A quantum dot of 19 unit cubes in three layers

Layer 1:
· · · · ·
· · · · ·
A B · · ·
C D E · ·

Layer 2:
· F · · ·
· G H · ·
· I J K L
· M N O ·

Layer 3:
· · · · ·
· · · · ·
· · P Q R
· · · S ·

Layers are stacked along z, with x to the right and y up the page. Bound the lowest eigenvalue λ of the continuum −∇² in the union of A to S, with ψ = 0 on its surface. How is the kinetic energy shared between the directions?

Bounds, including the ranges in percent, are rounded outwards (lower ones down, upper ones up). Gaps and those ranges come from the printed bounds.

Enlarging the dot lowers λ, so the enclosing 5×4×3 box gives λ ≥ π²(1/25 + 1/16 + 1/9) ≥ 2.108. The ball of the same volume 19, with a radius just under 1.6554, lies lower too (Faber–Krahn), so λ ≥ π²/1.6554² ≥ 3.601. Along a wall-to-wall chord of length ℓ, the kinetic energy is at least π²/ℓ² per unit probability. Summed over the axis-parallel chords through a point, 1/ℓ² is 1/16 + 1/16 + 1/4 = 3/8 in I; 1/16 + 1/9 + 1/4 = 61/144 in J and M; 1/9 + 1/9 + 1/4 = 17/36 in N; 1/16 + 1/4 + 1/4 = 9/16 in K; 1/9 + 1/4 + 1/4 = 11/18 in D, O and Q; 1/4 + 1/4 + 1/4 = 3/4 in B; and no less in A, C, E, F, G, H, L, P, R and S. So λ ≥ 3π²/8 ≥ 3.701.

A plane section, which costs at least its own lowest level (certified separately), can replace two of the chords. Each cube then pays for its section and for the chord normal to it.

normal | sections and their lower bounds | a cheapest cube | λ ≥
x | BDFGIM 4.69; KOQS 4.93; EHJNP 7.68; AC, LR 12.33 | I: 4.69 + π²/16 | 5.30
y | ABIJKLPQR 3.49; CDEMNOS 4.47; GH 12.33; F 19.73 | I: 3.49 + π²/16 | 4.10
z | FGHIJKLMNO 2.66; ABCDE 4.69; PQRS 8.10 | I: 2.66 + π²/4 | 5.12

The inscribed 2×3×1 box GHIJMN gives λ ≤ 49π²/36 ≤ 13.44. A better trial state mixes the normalized ground states of four boxes, each extended by zero: u₁ on IJKMNO (3×2×1, level 13.44), u₂ on JKLPQR (3×1×2, level 13.44), u₃ on DEMN (2×1×2, level 14.81) and u₄ on KOQS (1×2×2, level 14.81). Where they overlap, (∫uᵢuⱼ, ∫∇uᵢ·∇uⱼ) is (0.219, 1.11) for u₁u₂; (0.291, 1.77) for u₁u₃; (0.214, 1.30) for u₁u₄; (0.429, 2.60) for u₂u₄. These are rounded to the safe side, and ψ = 9u₁ + 10u₂ + 3u₃ + 7u₄ has ∫ψ² ≥ 381.158 and ∫|∇ψ|² ≤ 4114.8, so λ ≤ 10.80.

Hersch's method gives each shared face its own number p, and adds p∫ψ² over that face to the energy on one side and −p∫ψ² on the other, which changes nothing in total. Each cube then separates into intervals with these Robin coefficients at their ends (∞ at walls), and λ is at least the lowest cube's level. The table gives each interval's two coefficients and its ground state, with rounded constants and coordinates measured within the cube, and adds up the exact levels, each rounded down.

cube | x ends: ground state | y | z | level ≥
A | (∞, −2.4): sinh(2.36x) | (0.4, ∞): sin(1.79(1−y)) | (∞, ∞): sin(πz) | −5.56 + 3.20 + 9.86 = 7.50
B | (2.4, ∞): sin(2.36(1−x)) | (−0.3, ∞): sin(1.35(1−y)) | (∞, −1): z | 5.58 + 1.82 = 7.40
C | (∞, −2): sinh(1.92x) | (∞, −0.4): sin(1.26y) | (∞, ∞): sin(πz) | −3.67 + 1.59 + 9.86 = 7.78
D | (2, 0.6): cos(1.38x − 0.97) | (∞, 0.3): sin(1.74y) | (∞, 0): sin(πz/2) | 1.89 + 3.03 + 2.46 = 7.38
E | (−0.6, ∞): sin(1.05(1−x)) | (∞, ∞): sin(πy) | (∞, −1.9): sinh(1.80z) | 1.10 + 9.86 − 3.24 = 7.72
F | (∞, ∞): sin(πx) | (−3.5, ∞): sinh(3.49(1−y)) | (∞, ∞): sin(πz) | 9.86 − 12.21 + 9.86 = 7.51
G | (∞, −0.4): sin(1.26x) | (−2, 3.5): sinh(1.98(1−y) + 0.64) | (∞, ∞): sin(πz) | 1.59 − 3.92 + 9.86 = 7.53
H | (0.4, ∞): sin(1.79(1−x)) | (−2.4, ∞): sinh(2.36(1−y)) | (∞, ∞): sin(πz) | 3.20 − 5.56 + 9.86 = 7.50
I | (∞, −0.2): sin(1.43x) | (0.1, 2): sin(1.14(1−y) + 0.52) | (1, ∞): sin(2.03(1−z)) | 2.05 + 1.29 + 4.11 = 7.45
J | (0.2, 0.4): cos(0.750x − 0.26) | (0.1, 2.4): sin(1.19(1−y) + 0.46) | (∞, 2.2): sin(2.33z) | 0.56 + 1.42 + 5.41 = 7.39
K | (−0.4, 2.3): sin(0.768(1−x) + 0.32) | (0.6, ∞): sin(1.88(1−y)) | (∞, 0.5): sin(1.84z) | 0.59 + 3.53 + 3.37 = 7.49
L | (−2.3, ∞): sinh(2.25(1−x)) | (∞, ∞): sin(πy) | (∞, 0.1): sin(1.63z) | −5.06 + 9.86 + 2.66 = 7.46
M | (∞, 0.1): sin(1.63x) | (∞, −0.1): sin(1.50y) | (0, ∞): cos(πz/2) | 2.66 + 2.26 + 2.46 = 7.38
N | (−0.1, 0.2): cos(0.278x + 0.35) | (∞, −0.1): sin(1.50y) | (1.9, ∞): sin(2.27(1−z)) | 0.07 + 2.26 + 5.14 = 7.47
O | (−0.2, ∞): sin(1.43(1−x)) | (∞, −0.6): sin(1.05y) | (∞, 1.2): sin(2.09z) | 2.05 + 1.10 + 4.37 = 7.52
P | (∞, −0.1): sin(1.50x) | (∞, ∞): sin(πy) | (−2.2, ∞): sinh(2.14(1−z)) | 2.26 + 9.86 − 4.58 = 7.54
Q | (0.1, 2.2): sin(1.17(1−x) + 0.49) | (1.5, ∞): sin(2.17(1−y)) | (−0.5, ∞): sin(1.17(1−z)) | 1.36 + 4.72 + 1.35 = 7.43
R | (−2.2, ∞): sinh(2.14(1−x)) | (∞, ∞): sin(πy) | (−0.1, ∞): sin(1.50(1−z)) | −4.58 + 9.86 + 2.26 = 7.54
S | (∞, ∞): sin(πx) | (∞, −1.5): sinh(1.29y) | (−1.2, ∞): sinh(0.790(1−z)) | 9.86 − 1.66 − 0.63 = 7.57

Hence λ ≥ 7.38, set by D and M, which beats the planes' 5.30. Subdividing tightens this. Each row below uses the optimal p on its grid for the lower bound, and Rayleigh–Ritz with piecewise triquadratic functions for the upper one. Graded parts grow as 1:3:5 from both ends.

parts per side | numbers p | functions | lower | upper | gap/upper | time
1 | 27 | 55 | 7.47 | 9.28 | 20% | 10 ms
2 equal | 336 | 783 | 8.05 | 9.05 | 11% | 60 ms
4 equal | 3168 | 7903 | 8.47 | 8.95 | 5.4% | 0.8 s
4 graded | 3168 | 7903 | 8.58 | 8.92 | 3.8% | 0.7 s
6 graded | 11232 | 28655 | 8.72 | 8.90 | 2.0% | 6.7 s

Let T be the ground state's kinetic energy along one axis. Multiplying that term by t is the same as dividing lengths along the axis by √t, and the new level is at most 8.90 + (t − 1)T.

axis | t | lower | upper | hence
x | 0.64 | 7.84 | 8.12 | T ≤ 2.95
x | 1.44 | 9.28 | 9.64 | T ≥ 0.863
y | 0.64 | 7.37 | 7.64 | T ≤ 4.25
y | 1.44 | 9.71 | 10.08 | T ≥ 1.84
z | 0.64 | 7.00 | 7.26 | T ≤ 5.28
z | 1.44 | 10.13 | 10.50 | T ≥ 2.79

With 8.72 ≤ λ ≤ 8.90, T is 9% to 34% of λ along x (the best trial state has 20.8%), 20% to 49% of λ along y (the best trial state has 34.0%) and 31% to 61% of λ along z (the best trial state has 45.2%).